The 1sσ level of BHe⁶⁺ at R = 0.25 bohr

An electron in ℝ³ has H = −½Δ − 5/r_A − 2/r_B in atomic units, with A and B fixed 0.25 apart. In ξ = (r_A+r_B)/0.25 and η = (r_B−r_A)/0.25, 1sσ has axial angular momentum m = 0, no node in ξ and no node in η. We enclose the 1sσ eigenvalue E.

Bounds are rounded outwards (lower ones down, upper ones up). Gaps and percentages come from the printed numbers, unless stated otherwise.

At R = 0 the level is the 1s state of charge 7, at −49/2. At large R, 1sσ becomes A's n = 1 parabolic state with n₁ = 0, n₂ = 0, at −25/2.

With E = −32p², 2r_Ar_B(H−E) splits into
X = −∂(ξ²−1)∂ + p²(ξ²−1) − 1.75ξ on ξ > 1 and Y = −∂(1−η²)∂ + p²(1−η²) − 0.75η on |η| < 1.
Let α be X's lowest eigenvalue, and β Y's lowest. Both grow with p, and they cancel at the p of 1sσ. So any p and λ with α ≥ λ ≥ −β prove E ≥ −32p², and the reverse inequalities prove the reverse.

For a lower bound take p = 0.785 and λ = −0.3, and put ν = 1.75/2p = 175/157 and x = 1.57(ξ−1). Expand in Laguerre functions, f = e^(−x/2) Σ cₖLₖ(x). X is the diagonal 3.14(k+1/2) − ν(ν−1) − 1.75, plus D†D with D = x d/dx + x/2 − 18/157. D†D is a sum of squares that link neighbouring k. Dropping the squares that reach k ≥ 2 can only lower X + 0.3. It leaves a diagonal tail ≥ 6.27 and this form, exact in the proof and rounded here:
−0.007794c₀² + 3.132c₁² + (0.1146c₀ + c₁)².
Gaussian elimination, here and below on the exact form, gives the pivots 0.00535 (c₀), 1.68 (c₁). Each negative one counts an eigenvalue under λ, and with no negative pivot, α ≥ −0.3.

On series Σ (2l+1)uₗPₗ(η) of Legendre polynomials, Y − 0.3 has the form Σ [(2l+1)(l²+l−1.05)uₗ² + 0.75(l+1)(uₗ−uₗ₊₁)² + 0.616225(l+1)(l+2)(uₗ−uₗ₊₂)²/(2l+3)]. Dropping the squares that reach l ≥ 4 leaves a tail ≥ 18.95 and this symmetric 4×4 band matrix:
l | diagonal | to l+1 | to l+2 | pivot
0 | 0.1108 | −0.75 | −0.4108 | 0.111
1 | 5.839 | −1.5 | −0.7395 | 0.764
2 | 28.91 | −2.25 | – | 3.39
3 | 79.64 | – | – | 66.9
With no negative pivot, β ≥ 0.3 and E ≥ −32(0.785)² ≥ −19.72.

For an upper bound keep every square, but set the coefficients with k ≥ 2 or l ≥ 4 to zero, which can only raise α and β. At p = 0.78, λ = −0.3 and ν = 175/156, X + 0.3 gives
−0.02663c₀² + 3.093c₁² + (0.1218c₀ + c₁)² + (−0.8782c₁)²,
which is about −0.012 at (c₀, c₁) = (1, 0), so α < −0.3. Y − 0.3 gives Σ [(2l+1)(l²+l−1.05)uₗ² + 0.75(l+1)(uₗ−uₗ₊₁)² + 0.6084(l+1)(l+2)(uₗ−uₗ₊₂)²/(2l+3)], which is about −0.83 at (u₀, u₁, u₂, u₃) = (35, 5, 1, 0). So β < 0.3 and E < −19.46.

Keeping N Laguerre and L Legendre terms, and tuning p, gives these bounds on E. The spreads are the distances between the two bounds on α, and on β, at the true p.
N | L | α spread | β spread | lower | upper | gap/(−E) | time
0 | 0 | – | – | −42.9 | none | – | 7 ms
2 | 2 | 0.0005 | 0.4 | −26.7 | −19.5 | 37% | 7 ms
2 | 4 | 0.0005 | 0.0004 | −19.680 | −19.668 | 0.061% | 8 ms
3 | 6 | 5×10⁻⁵ | 4×10⁻⁸ | −19.67078 | −19.67022 | 0.0028% | 7 ms
4 | 6 | 7×10⁻⁶ | 4×10⁻⁸ | −19.670452 | −19.670374 | 0.00040% | 8 ms
5 | 6 | 1×10⁻⁶ | 4×10⁻⁸ | −19.670410 | −19.670395 | 7.6×10⁻⁵% | 7 ms
6 | 6 | 3×10⁻⁷ | 4×10⁻⁸ | −19.6704030 | −19.6703995 | 1.8×10⁻⁵% | 7 ms
8 | 8 | 2×10⁻⁸ | <10⁻¹¹ | −19.67040073 | −19.67040053 | 1.0×10⁻⁶% | 10 ms
The first row, with no squares, solves 2p + 0.875/p − 0.765625/p² = 2.5. With long cuts but one whole group of squares omitted, the bound is −28.0 without 0.75(1−η) (42% too low), −26.2 without p²(1−η²) (33% too low) and −19.79 without D†D (0.61% too low).

Uncertified, the eigenfunctions of X and Y for 1sσ have ⟨ξ⟩ = 1.670, ⟨ξ²⟩ = 3.231, ⟨η⟩ = 0.264 and ⟨η²⟩ = 0.374. So ⟨1/r_A⟩ = 8(1.670 + 0.264)/(3.231 − 0.374) = 5.42, ⟨1/r_B⟩ = 8(1.670 − 0.264)/(3.231 − 0.374) = 3.94. Their unrounded values give ⟨−½Δ⟩ = 15.3 and, by the virial theorem, dE/dR = 18.

Changing the number of η nodes from 0, cuts that reach a gap of 0.01% before rounding give:
level | ξ, η nodes | p | N | L | E
1sσ | 0, 0 | 0.78 | 3 | 5 | [−19.671, −19.670]
2pσ | 0, 1 | 0.45 | 3 | 5 | [−6.5926, −6.5924]
3dσ | 0, 2 | 0.29 | 3 | 5 | [−2.7448, −2.7447]
4fσ | 0, 3 | 0.22 | 4 | 6 | [−1.5344, −1.5343]
5gσ | 0, 4 | 0.18 | 5 | 7 | [−0.98071, −0.98070]